Lower bounds from smaller clusters, for charges (+2, −1, +1, −2) of masses (10, 2, 1, 1) in a plane

Four point charges move in a continuous plane, with H = Σ pᵢ²/2mᵢ + Σᵢ<ⱼ qᵢqⱼ/rᵢⱼ and ħ = 1. Particles 1 to 4 have charges +2, −1, +1, −2 and masses 10, 2, 1, 1. E is the bottom of the spectrum, at zero total momentum. Labels such as 12 name groups of particles. Bound E by splitting H.

Bounds are rounded outwards (lower ones down, upper ones up). Gaps, and percentages of them, come from the printed numbers.

If H is split into pieces, E is at least the sum of their ground energies. An attraction −g/r with kinetic energy νk²/2, where the momentum k is conjugate to the separation, has the ground energy −2g²/ν. An isolated pair has ν = 1/mᵢ + 1/mⱼ:
attracting pairs | g | ν | energy alone
12 | 2 | 0.6 | −40/3
14 | 4 | 1.1 | −29.09
23 | 1 | 1.5 | −4/3
34 | 2 | 2 | −4

Drop the repulsions (13, 24) and divide each particle's kinetic energy equally among its attractions. Rounded down, the pairs get ν₁₂ = 0.3; ν₁₄ = 0.55; ν₂₃ = 0.75; ν₃₄ = 1, so E ≥ −2[4/0.3 + 16/0.55 + 1/0.75 + 4/1] ≥ −95.52. Better, particle 1 gives 0.33 to 12 and 0.67 to 14; 2 gives all to 12; 3 gives 0.33 to 23 and 0.67 to 34; 4 gives all to 14. Then ν₁₂ = 0.533; ν₁₄ = 1.067; ν₂₃ = 0.33; ν₃₄ = 0.67, and E ≥ −2[4/0.533 + 16/1.067 + 1/0.33 + 4/0.67] ≥ −63.01.

At zero total momentum p₁ can be eliminated, and any combination Σcₙpₙ with cⱼ − cᵢ = 1 (and c₁ = 0) is conjugate to the separation of i and j. A semidefinite program picks
k₁₂ = p₂ + 0.232p₃ + 0.064p₄, ν₁₂ = 0.566
k₁₄ = 0.074p₂ + 0.228p₃ + p₄, ν₁₄ = 1.056
k₂₃ = −0.217p₂ + 0.783p₃ + 0.038p₄, ν₂₃ = 0.532
k₃₄ = −0.048p₂ − 0.807p₃ + 0.193p₄, ν₃₄ = 1.055
To three decimals, Σνk² is 0.599p₂² + 1.099p₃² + 1.098p₄² + 0.199p₂·p₃ + 0.2p₂·p₄ + 0.201p₃·p₄, and twice the kinetic energy is 0.6p₂² + 1.1p₃² + 1.1p₄² + 0.2p₂·p₃ + 0.2p₂·p₄ + 0.2p₃·p₄. Unrounded, the latter minus the former is positive semidefinite. So E ≥ −2[4/0.566 + 16/1.056 + 1/0.532 + 4/1.055] ≥ −55.78.

A triple can also keep part of a repulsion. Each takes a positive part of the kinetic form, which fixes its three ν (rounded here, with their shares of the isolated values; the rest of each is spent in triples that lack that pair). Its energy is at least inf (hφ)/φ for its Hamiltonian h and any φ > 0 (Barta). Here log φ is a polynomial of 255 terms in compactified distances, and Bernstein expansions verify the infimum. With optimized shares:
124: potential −1.8/r₁₂ − 2.68/r₁₄ + 2/r₂₄, with ν₁₂ = 0.4791 (80%), ν₁₄ = 0.7189 (65%), ν₂₄ = 0.9252 (62%). Its pair 14 alone would have −19.98, and the triple is above −20.276.
123: potential −0.2/r₁₂ − 0.96/r₂₃ + 0.32/r₁₃, with ν₁₂ = 0.1137 (19%), ν₂₃ = 0.8982 (60%), ν₁₃ = 0.4411 (40%). Its pair 23 alone would have −2.052, and the triple is above −2.085.
234: potential −0.04/r₂₃ − 0.02/r₃₄, with ν₂₃ = 0.05465 (3.6%), ν₃₄ = 0.04966 (2.5%), ν₂₄ = 0.00102 (0.068%). Its pair 23 alone would have −0.0586, and the triple is above −0.116.
134: potential −1.32/r₁₄ − 1.98/r₃₄ + 1.68/r₁₃, with ν₁₄ = 0.3806 (35%), ν₃₄ = 1.1663 (58%), ν₁₃ = 0.4545 (41%). Its pair 14 alone would have −9.156, and the triple is above −9.995.
So E ≥ −20.276 − 2.085 − 0.116 − 9.995 ≥ −32.48.

From above, 200 correlated Gaussians give E ≤ −31.17, in ball arithmetic. Relative to that energy:
pieces | E ≥ | gap | seconds
pairs, equal shares | −95.52 | 206% | –
pairs, tuned shares | −63.01 | 102% | –
pairs, mixed momenta | −55.78 | 79% | 0.03
triples | −32.48 | 4.2% | 150
Thus −32.48 ≤ E ≤ −31.17, from the row for triples. Triples close 95% of the gap that pairs leave.

The rest is uncertified. The triples' own trial energies add up to −32.17, so up to about 24% of their gap comes from bounding them, and the rest from the splitting. With the repulsions dropped, the best triples would give about −54.4. In the Gaussian state the repulsion is 4.70 (13) and 8.28 (24), or 53% of the pairs' gap of 24.61. Each triple's mean in that state exceeds its bound. The last column is the loss, relative to |E|, of the best splitting without that triple and its copies.
triple | mean | excess, over all copies | loss without it
124 | −19.880 | 0.396 | 35%
123 | −1.735 | 0.350 | 0.68%
234 | −0.095 | 0.021 | under 0.5%
134 | −9.462 | 0.533 | 18%

The relaxations' optimal ⟨1/r⟩, beside the Gaussian state's:
pairs | coupling | pairs' optimum | triples' optimum | Gaussians
12 | −2 | 14.1 | 6.7 | 6.53
13 | +2 | dropped | 2.6 | 2.35
14 | −4 | 15.2 | 13 | 13.6
23 | −1 | 7.52 | 3.7 | 2.77
24 | +2 | dropped | 3.7 | 4.14
34 | −2 | 7.58 | 3.3 | 2.55